Lower bounds from smaller clusters, for charges (+4, −1, −1, −1, −1) of masses (2, 2, 2, 2, 1)

Five point charges move in continuous three-dimensional space, with H = Σ pᵢ²/2mᵢ + Σᵢ<ⱼ qᵢqⱼ/rᵢⱼ and ħ = 1. Particles 1 to 5 have charges +4, −1, −1, −1, −1 and masses 2, 2, 2, 2, 1. E is the bottom of the spectrum, at zero total momentum. No exclusion principle is imposed, as if identical particles were bosons or all had different internal states. Labels such as 12 name groups of particles. Bound E by splitting H.

Bounds are rounded outwards (lower ones down, upper ones up). Gaps, and percentages of them, come from the printed numbers.

If H is split into pieces, E is at least the sum of their ground energies. An attraction −g/r with kinetic energy νk²/2, where the momentum k is conjugate to the separation, has the ground energy −g²/(2ν). An isolated pair has ν = 1/mᵢ + 1/mⱼ:
attracting pairs | g | ν | energy alone
12, 13, 14 | 4 | 1 | −8
15 | 4 | 1.5 | −16/3

Drop the repulsions (23, 24, 25, 34, 35, 45) and divide each particle's kinetic energy equally among its attractions. Rounded down, the pairs get ν₁₂ = ν₁₃ = ν₁₄ = 0.625; ν₁₅ = 1.125, so E ≥ −½[3 × 16/0.625 + 16/1.125] ≥ −45.512. Better, particle 1 gives 0.33 to 12, 0.34 to 13 and 0.33 to 14. Then ν₁₂ = ν₁₄ = 0.665; ν₁₃ = 0.67; ν₁₅ = 1, and E ≥ −½[2 × 16/0.665 + 16/0.67 + 16/1] ≥ −44.001.

At zero total momentum p₁ can be eliminated, and any combination Σcₙpₙ with cⱼ − cᵢ = 1 (and c₁ = 0) is conjugate to the separation of i and j. A semidefinite program picks
k₁₂ = p₂ + 0.245p₃ + 0.245p₄ + 0.265p₅, ν₁₂ = 0.876
k₁₃ = 0.245p₂ + p₃ + 0.245p₄ + 0.265p₅, ν₁₃ = 0.876
k₁₄ = 0.245p₂ + 0.245p₃ + p₄ + 0.265p₅, ν₁₄ = 0.876
k₁₅ = 0.117p₂ + 0.117p₃ + 0.117p₄ + p₅, ν₁₅ = 1.315
To three decimals, Σνk² is 0.999p₂² + 0.999p₃² + 0.999p₄² + 1.5p₅² + p₂·p₃ + p₂·p₄ + 0.999p₂·p₅ + p₃·p₄ + 0.999p₃·p₅ + 0.999p₄·p₅, and twice the kinetic energy is p₂² + p₃² + p₄² + 1.5p₅² + p₂·p₃ + p₂·p₄ + p₂·p₅ + p₃·p₄ + p₃·p₅ + p₄·p₅. Unrounded, the latter minus the former is positive semidefinite. So E ≥ −½[3 × 16/0.876 + 16/1.315] ≥ −33.481.

A triple can also keep part of a repulsion. Each takes a positive part of the kinetic form, which fixes its three ν (rounded here, with their shares of the isolated values; the rest of each is spent in triples that lack that pair). Its energy is at least inf (hφ)/φ for its Hamiltonian h and any φ > 0 (Barta). Here log φ is a polynomial of 255 terms in compactified distances, and Bernstein expansions verify the infimum. With optimized shares:
123 (and likewise 124, 134): potential −1.52/r₁₂ − 1.52/r₁₃ + 1/r₂₃, with ν₁₂ = 0.3603 (36%), ν₁₃ = 0.3603 (36%), ν₂₃ = 0.2345 (23%). Its pair 12 alone would have −3.206, and the triple is above −4.3165.
125 (and likewise 135, 145): potential −0.96/r₁₂ − (4/3)/r₁₅ + 1/r₂₅, with ν₁₂ = 0.2414 (24%), ν₁₅ = 0.4715 (31%), ν₂₅ = 0.3182 (21%). Its pair 12 alone would have −1.909, and the triple is above −2.2036.
So E ≥ −3 × 4.3165 − 3 × 2.2036 ≥ −19.561.

From above, 300 correlated Gaussians give E ≤ −18.915, in ball arithmetic. Relative to that energy:
pieces | E ≥ | gap | seconds
pairs, equal shares | −45.512 | 141% | –
pairs, tuned shares | −44.001 | 133% | –
pairs, mixed momenta | −33.481 | 77% | 0.02
triples | −19.561 | 3.4% | 35
Thus −19.561 ≤ E ≤ −18.915, from the row for triples. Triples close 96% of the gap that pairs leave.

The rest is uncertified. The triples' own trial energies add up to −19.501, so up to about 9.3% of their gap comes from bounding them, and the rest from the splitting. With the repulsions dropped, the best triples would give about −33.1. In the Gaussian state the repulsion is 6.81 (23, 24, 34) and 3.72 (25, 35, 45), or 72% of the pairs' gap of 14.566. Each triple's mean in that state exceeds its bound. The last column is the loss, relative to |E|, of the best splitting without that triple and its copies.
triple | mean | excess, over all copies | loss without it
123 (×3) | −4.1915 | 0.3750 | 43%
125 (×3) | −2.1137 | 0.2697 | 28%

The relaxations' optimal ⟨1/r⟩, beside the Gaussian state's:
pairs | coupling | pairs' optimum | triples' optimum | Gaussians
12, 13, 14 | −4 | 4.57 | 3.5 | 3.53
15 | −4 | 3.04 | 1.7 | 1.51
23, 24, 34 | +1 | dropped | 2.1 | 2.27
25, 35, 45 | +1 | dropped | 1.2 | 1.24